4 + 12 unequal charges on the sphere S³ with the Coulomb repulsion 1/r

16 classical particles lie on the unit sphere in ℝ⁴: 4 of kind A with charge q = 1 and 12 of kind B with charge q = 3. A pair at chord distance r has the energy qq′ times 1/r. Enclose the lowest total energy E₀.

Bounds are rounded outwards (lower ones down, upper ones up). Unless stated otherwise, gaps come from the printed bounds.

With t = x·y = 1 − r²/2, two unit charges have f(t) = 1/(2 − 2t)^(1/2). The zonal polynomials of S³ are P₁ = t, P₂ = (4t² − 1)/3, P₃ = 2t³ − t, P₄ = (16t⁴ − 12t² + 1)/5, … By the addition theorem, Σ_ij z_i z_j P_k(t_ij) ≥ 0 for any weights z.

First take z = q. Then any h = Σ c_k P_k ≤ f with c₁, c₂, … ≥ 0 gives E₀ ≥ [1600c₀ − 112h(1)]/2, as Σq = 40 and Σq² = 112. That is the Delsarte–Yudin problem for M = 100/7 ≈ 14.286 equal particles. If their low multipoles vanished, a particle's partners would have Σ t^j = M⟨t^j⟩ − 1, with the uniform average ⟨t^j⟩, that is −1, 2.5714, −1, 0.7857, −1, … The best h of degree m touches f at the nodes t of their Gauss or Radau rule, with weights w, and proves 56 Σ w f. The table uses the unrounded t and w.
m | t (w) | f(t) | lower bound
1 | −0.075 (13.29) | 0.6819 | 507.3
2 | −1 (2.39), 0.128 (10.89) | 0.5000, 0.7572 | 528.8
3 | −0.603 (5.35), 0.280 (7.94) | 0.5584, 0.8336 | 537.79
4 | −1 (0.1), −0.587 (5.33), 0.284 (7.85) | 0.5000, 0.5613, 0.8356 | 537.91

A single h touches f at the same t for all pairs, whatever their charges. Instead give pairs of the kinds a and b their own h_ab = c_ab + Σ G_k[a, b] P_k ≤ f. If the matrices G_k are positive semidefinite, each multipole term T_k = ½ Σ_ij q_i q_j G_k[a_i, a_j] P_k(t_ij) is nonnegative, and E is a constant plus Σ_pairs qq′(f − h_ab) + Σ T_k. A certificate of degree 4, checked in interval arithmetic, is
h_AA = 0.80249 + 0.5494 P₁ + 0.3952 P₂ + 0.2662 P₃ + 0.1179 P₄
h_AB = 0.79712 + 0.4995 P₁ + 0.3123 P₂ + 0.1555 P₃ + 0.0455 P₄
h_BB = 0.78419 + 0.4552 P₁ + 0.2468 P₂ + 0.0956 P₃ + 0.0176 P₄
The G_k pass an exact positivity test, with determinants 0.00059, 4.1×10⁻⁶, 0.0013, 4.8×10⁻⁶. The constant is qq′c_ab for each pair, less ½q² Σ_k G_k[a, a] for each particle:
E₀ ≥ 6 × 0.80249 + 144 × 0.79712 + 594 × 0.78419 − 2 × 1.3287 − 54 × 0.8152 = 538.73088.

Semidefinite programs give the best certificates. The middle columns are the dual optimum's nearest shell with at least 0.05 partners, as t (partners), and are uncertified.
degree | A around A | A around B | B around B | lower bound | seconds
1 | 0.02 (3) | −0.032 (4) | −0.087 (11) | 507.4 | 0.07
2 | 0.28 (3) | 0.198 (3.16) | 0.108 (9.09) | 529.0 | 0.1
4 | 0.643 (0.76) | 0.442 (2) | 0.239 (6.89) | 538.750 | 0.2
5 | 0.621 (0.97) | 0.44 (1.97) | 0.241 (6.86) | 538.776 | 0.2
9 | 0.614 (0.84) | 0.439 (2) | 0.247 (6.71) | 538.837 | 0.4
16 | 0.613 (0.84) | 0.439 (2) | 0.247 (6.71) | 538.838 | 0.8

The best of 800 numerical descents has its nearest pairs in these ranges (up to four in a row).
pairs | t (partners) | energy of all such pairs
A around A | 0 (2), −1 (1) | 3.8284
A around B | 0.46 (2), −0.46 (2) | 111.6291
B around B | 0.28 (4), 0.15 to 0.14 (3), −0.57 (2), −0.72 (2) | 423.6268
So 538.838 ≤ E₀ ≤ 539.085. Relative to the correlation energy (the 92.44 saved over random positions), the gap is 1.3% with a single h of degree 4, and with matrices 34% at degree 1, 11% at 2, 0.36% at 4, 0.33% at 5, 0.27% at 9 and 0.27% at 16.

From unrounded values, the last gap comes from T₄ (47%), f − h on BB pairs (42%), f − h on AB pairs (6%), f − h on AA pairs (4%) and other terms, each no larger (1% in all). In the degree-16 certificate, the top eigenvectors of G₁, G₂, …, times the charges, weight a B 2.73, 2.35, 1.83, 1, −0.003 times as much as an A, against the charge ratio 3.